Weighted cluster bounds for the Hubbard model on the tetragonal lattice at n = 5/6

Spin-½ electrons move on an infinite three-dimensional lattice. The bond vectors, in the lattice basis, are of two types:
  α (in the layers): (1,0,0), (0,1,0), with t = 1
  β (between layers): (0,0,1), with t = 0.7
Each site has six bonds.

  H = −Σ_bonds t T_ij + Σ_sites U d_i,

with T_ij = Σ_σ (c†_iσ c_jσ + h.c.), n_i = n_i↑ + n_i↓ and d_i = n_i↑ n_i↓. Here U = 4. There are n = 5/6 electrons per site, and e is the ground-state energy per site. How well do clusters of 2 to 8 sites, and stars, bound e from below?

Bounds are rounded outwards (lower ones down, upper ones up), and levels are rounded down unless marked “about”. Unless stated otherwise, gaps and percentages come from the printed numbers.

Single bonds. Sharing each site's terms equally among its bonds writes H − μ Σ n_i, with μ = −3, as a sum of two-site operators h.
  α, 2 per cell: h = −T_12 + (2/3)(d_1 + d_2) + 0.5(n_1 + n_2). Its covalent and even ionic singlets form [[1, −2], [−2, 5/3]]. With N = 0 to 4 electrons the lowest levels are 0, −0.5, 4/3 − (1/3)√37 ≥ −0.6943, 7/6 and 10/3.
  β, 1 per cell: h = −0.7 T_12 + (2/3)(d_1 + d_2) + 0.5(n_1 + n_2). Its covalent and even ionic singlets form [[1, −1.4], [−1.4, 5/3]]. The levels are 0, −0.2, 4/3 − (1/15)√466 ≥ −0.1059, 22/15 and 10/3.
A cell has ⟨Σ n_i⟩ = 5/6, so e ≥ 2 × (−0.6943) − 0.2 − 3 × 5/6 = −4.0886.

Stars. Give each site its own terms, with μ = 1, and half of each of its bonds. Its neighbours then enter through a single orbital 2, with hopping ½√(Σt²).
  Σt² = 4 × 1² + 2 × 0.7², so h = −√1.245 T_12 + 4 d_1 − n_1, with lowest levels 0, −0.5 − 0.05√598 ≥ −1.7228, −2.5326, 0.5 − 0.05√1398 ≥ −1.3695 and 2 for N = 0 to 4.
So e ≥ −2.5326 + 1 × 5/6 ≥ −1.6993.

Upper bounds come from trial states. Uncorrelated sites, filled at random so as to minimize just the on-site terms, have energy 0. A Hartree–Fock state with no appreciable local spins and about equal densities on all sites gives e ≤ −1.0868. Separate rods holding 2/3 of the bonds, in matrix-product states of bond dimension 50, give e ≤ −0.8870. A gap is the distance from a lower bound to −1.0868, relative to the energy 1.0868 gained over the uncorrelated sites.

Anderson's clusters. Averaging a ground state over the lattice's symmetries keeps its energy and gives equivalent terms equal means. So if a cluster operator h has the same total coefficient, for each type of term, as one cell of H − μ Σ n_i, then e − (5/6)μ = ⟨h⟩, which is at least the lowest level λ of h over all sectors of particle number and Sᶻ. Each bound has its own best μ, and a cluster's means refer to a mixture of the lowest states of h with the right density. The table gives the lower bound on e when each total is shared equally, and when the shares are optimized. Sites are named by position, so 100 is the site at (1,0,0).
row | sites | shape | bonds | largest sector | equal weights | optimized | gap | seconds
(a) | 000 001 010 | path | 1α 1β | 9 | −3.6361 | −3.3911 | 212% | <0.1
(b) | 000 001 010 011 | 4-ring | 2α 2β | 36 | −2.9809 | −2.9809 | 174% | <0.1
(c) | 000 001 010 100 | star | 2α 1β | 36 | −2.6965 | −2.5506 | 135% | <0.1
(d) | 000 001 010 100 110 | 4-ring, one dangling site | 4α 1β | 100 | −2.5242 | −2.2963 | 111% | 0.1
(e) | 001 010 011 021 111 | star | 3α 1β | 100 | −2.3154 | −2.1312 | 96% | 0.2
(f) | 000 001 010 011 100 110 | two 4-rings | 5α 2β | 400 | −2.2246 | −2.1314 | 96% | 0.4
(g) | 011 101 110 111 121 211 | star | 4α 1β | 400 | −2.1212 | −1.8881 | 74% | 0.4
(h) | 000 001 010 011 100 101 110 | three 4-rings | 6α 3β | 1225 | −2.1588 | −2.0640 | 90% | 1
(i) | 011 101 110 111 112 121 211 | star | 4α 2β | 1225 | −1.9526 | −1.6990 | 56% | 2
(j) | 000 001 010 011 100 101 110 111 | six 4-rings | 8α 4β | 4900 | −1.9139 | −1.9139 | 76% | 1
(k) | 011 021 101 110 111 112 121 211 | 4-ring, four dangling sites | 6α 2β | 4900 | −2.0679 | −1.6988 | 56% | 11
With equal weights (h) and (k) each lose to some smaller cluster. Optimized, (g) with 6 sites beats every equal-weight row. At equal size, optimized (c) beats (b), (e) beats (d), (g) beats (f), (i) beats (h) and (k) beats (j) despite having fewer bonds.

Number the sites as listed, from 1. Row (a) has bonds α 13, β 12. Its optimized weights, at μ = −0.66, round to
  h = −2 T_13 − 0.7 T_12 + 2.42 d_1 + 0.13 d_2 + 1.45 d_3 + 0.4 n_1 − 0.2 n_2 + 0.46 n_3.
With 0, 1, 2, … electrons the lowest levels are about 0.00, −1.74, −2.842, −2.840, −2.71, 0.84, 5.32. The proved minimum gives e ≥ −2.8420 − 0.66 × 5/6 = −3.3920. A separate certificate, not shown, has less rounded coefficients, and its own minimum over all particle numbers gives −3.3911.

Row (f) has bonds α 13 15 24 36 56, β 12 34. Its optimized weights, at μ = 0.53, round to
  h = −0.65 T_13 − 0.87(T_15 + T_36)/2 − 0.2 T_24 − 0.28 T_56 − 0.7(T_12 + T_34)/2 + 2.29(d_1 + d_3)/2 + 0.75(d_2 + d_4)/2 + 0.96(d_5 + d_6)/2 − 0.51(n_1 + n_3)/2 + 0.02(n_2 + n_4)/2 − 0.04(n_5 + n_6)/2.
The levels are about 0.00, −1.23, −2.22, −2.43, −2.561, −2.573, −2.532, −2.10, −1.62, −1.05, −0.42, 1.12, 2.94. The proved minimum gives e ≥ −2.5732 + 0.53 × 5/6 ≥ −2.1316. A separate certificate with less rounded coefficients gives −2.1314.

Row (g) has bonds α 14 24 45 46, β 34. Its optimized weights, at μ = 0.99, round to
  h = −2(T_14 + T_24 + T_45 + T_46)/4 − 0.7 T_34 + 0.24 d_3 + 3.76 d_4 − 0.04 n_3 − 0.95 n_4.
The levels are about 0.00, −1.79, −2.714, −2.714, −2.714, −2.714, −2.714, −2.714, −2.714, −2.713, −2.60, −1.25, 2.02. The proved minimum gives e ≥ −2.7137 + 0.99 × 5/6 = −1.8887. A separate certificate with less rounded coefficients gives −1.8881.

Row (i) has bonds α 14 24 46 47, β 34 45. In its certificate, at μ = 1.06, h is the sum over rows of the coefficient times the average of the operators.
operators | equal share | mean at equal shares (uncertified) | optimized coefficient, rounded
d_i, total 4:
  d_1, d_2, d_6, d_7 | 4/7 | 0.04 | 0
  d_3, d_5 | 2/7 | 0.02 | 0
  d_4 | 1/7 | 0.20 | 4
n_i, total −1.06:
  n_1, n_2, n_6, n_7 | 4/7 | 0.75 | 0
  n_3, n_5 | 2/7 | 0.94 | 0
  n_4 | 1/7 | 0.94 | −1.06
The terms that leave no choice add −2(T_14 + T_24 + T_46 + T_47)/4 − 0.7(T_34 + T_45)/2.
The levels are about 0.00, −1.77, −2.582, −2.582, −2.582, −2.582, −2.582, −2.582, −2.582, −2.582, −2.582, −2.582, −2.582, −1.44, 1.88. The proved minimum gives e ≥ −2.5823 + 1.06 × 5/6 ≥ −1.6990. Equal weights let ⟨n_4⟩ exceed ⟨n_1⟩ by 0.19, and the optimum brings both to about 0.83.

Reweighting (i) gains 0.2536, or 29% of its gap at equal weights. By the unrounded bounds of separate runs, reweighting only d_i gives 66% of that gain and only n_i gives 8%.

The gap 0.6122 of (i) splits among the terms of H by the difference of their uncertified means:
term | coefficient per site | mean in the bound | in the best trial state | part of the gap
T_ij on α bonds | −2 | 0.8159 | 0.7169 | 0.198
T_ij on β bonds | −0.7 | 0.5712 | 0.4963 | 0.052
d_i | 4 | 0.0832 | 0.1736 | 0.362

Result: −1.6988 ≤ e ≤ −1.0868, a gap of 56%. The lower bound comes from row (k), by a separate certificate that is not shown.